8 repelling beads joined by 8 springs

Classical beads a to h move in three dimensions. Each of the springs ab, bc, bg, cd, de, ef, fg, gh has the energy r²/2, and each of the 28 pairs of beads adds 1/r, r being their distance. Springs can cross. Enclose the lowest energy E₀.

Bounds are rounded outwards (lower ones down, upper ones up), the best c down, and energies in other dimensions up. Gaps come from the printed bounds.

For any w > 0, 1/r ≥ m(w) − wr²/2 with m = (3/2)w^(1/3), and equality at w = 1/r³. Giving each pair a weight w leaves Σ m(w) plus a quadratic form in the positions, with the matrix Ω = L − L(w), where L is the springs' graph Laplacian and L(w) that of the weights. So Ω ⪰ 0 proves E₀ ≥ Σ m(w).

Equal weights. The degrees are 1, 3, 2, 2, 2, 2, 3, 1, and det(λ − L) = λ(λ − 2)(λ² − 4λ + 2)²(λ² − 6λ + 6). Its lowest nonzero root, 0.5858, must cover the eigenvalue 8w of L(w), so w = 0.07322 (rounded down) and E₀ ≥ 17.57.

Paths. There are 8, 10, 8, 2 pairs at graph distances D = 1, 2, 3, 4. Try w = c/D³. By Cauchy–Schwarz a pair's r² is at most D times the sum of r² along a shortest path, so it loads each spring there by c/D², shared equally among such paths. The loads, divided by c, are
bg: 1 + 4/4 + (9/2)/9 + 1/16 = 2.5625
bc fg: 1 + 3/4 + (7/2)/9 + 1/16 = 2.2014
ab gh: 1 + 2/4 + 3/9 + 1/16 = 1.8958
cd ef: 1 + 2/4 + (5/2)/9 + 1/16 = 1.8403
de: 1 + 2/4 + (3/2)/9 + 1/16 = 1.7292
Loads up to 1 keep Ω ⪰ 0, so c ≈ 0.3902. The unrounded c gives m ≈ 1.0961, 0.5481, 0.3654, 0.2740 and E₀ ≥ 17.72. Testing Ω directly allows c = 0.5503, for 19.87.

Free weights. E is convex in the Gram matrix of the beads, so its minimum in 7 dimensions is easy to find, and its unrounded distances give the best w, here rounded down.
pairs | D | r | w | m
ab gh | 1 | 1.243 | 0.52 | 1.20622
bc fg | 1 | 1.358 | 0.399 | 1.10429
bg | 1 | 1.495 | 0.299 | 1.00303
cd ef | 1 | 1.250 | 0.511 | 1.19922
de | 1 | 1.217 | 0.555 | 1.23269
ac fh | 2 | 2.234 | 0.0897 | 0.67146
ag bh | 2 | 2.510 | 0.0632 | 0.59749
bd eg | 2 | 2.395 | 0.0727 | 0.62604
bf cg | 2 | 2.324 | 0.0797 | 0.64552
ce df | 2 | 2.111 | 0.106 | 0.70989
ad eh | 3 | 3.447 | 0.0244 | 0.43507
af ch | 3 | 3.543 | 0.0224 | 0.42284
ah | 3 | 3.182 | 0.031 | 0.47121
be dg | 3 | 2.749 | 0.0481 | 0.54551
cf | 3 | 2.378 | 0.0743 | 0.63060
ae dh | 4 | 3.969 | 0.0159 | 0.37719
Ω has the diagonal 0.233, 1.518, 0.718, 0.667, 0.667, 0.718, 1.518, 0.233, and exact elimination finds only the positive pivots 0.233, 0.531, 0.357, 0.183, 0.146, 0.006, 0.006. So E₀ ≥ 20.4190. Weights of 14 digits (<0.01 s) give 20.428058, and with the best of 150 descents in 3D,
20.428058 ≤ E₀ ≤ 20.428059.

Relative to the upper bound, the gap is 14% with equal weights, 13% with paths, 2.7% with the best c and under 0.0001% with free weights. The relaxed optimum spans 2 dimensions (numerically), with Σx² = 12.6, 9.75 along its principal axes. In a ground state the form ½ Σ Ω_ij x_i·x_j of the 14-digit weights can't exceed their gap, 1×10⁻⁶. Past its lowest 3, the eigenvalues of that Ω exceed 0.15, so the squared distances from a plane sum to at most 2×10⁻⁵. In 1D the best found is 25.399.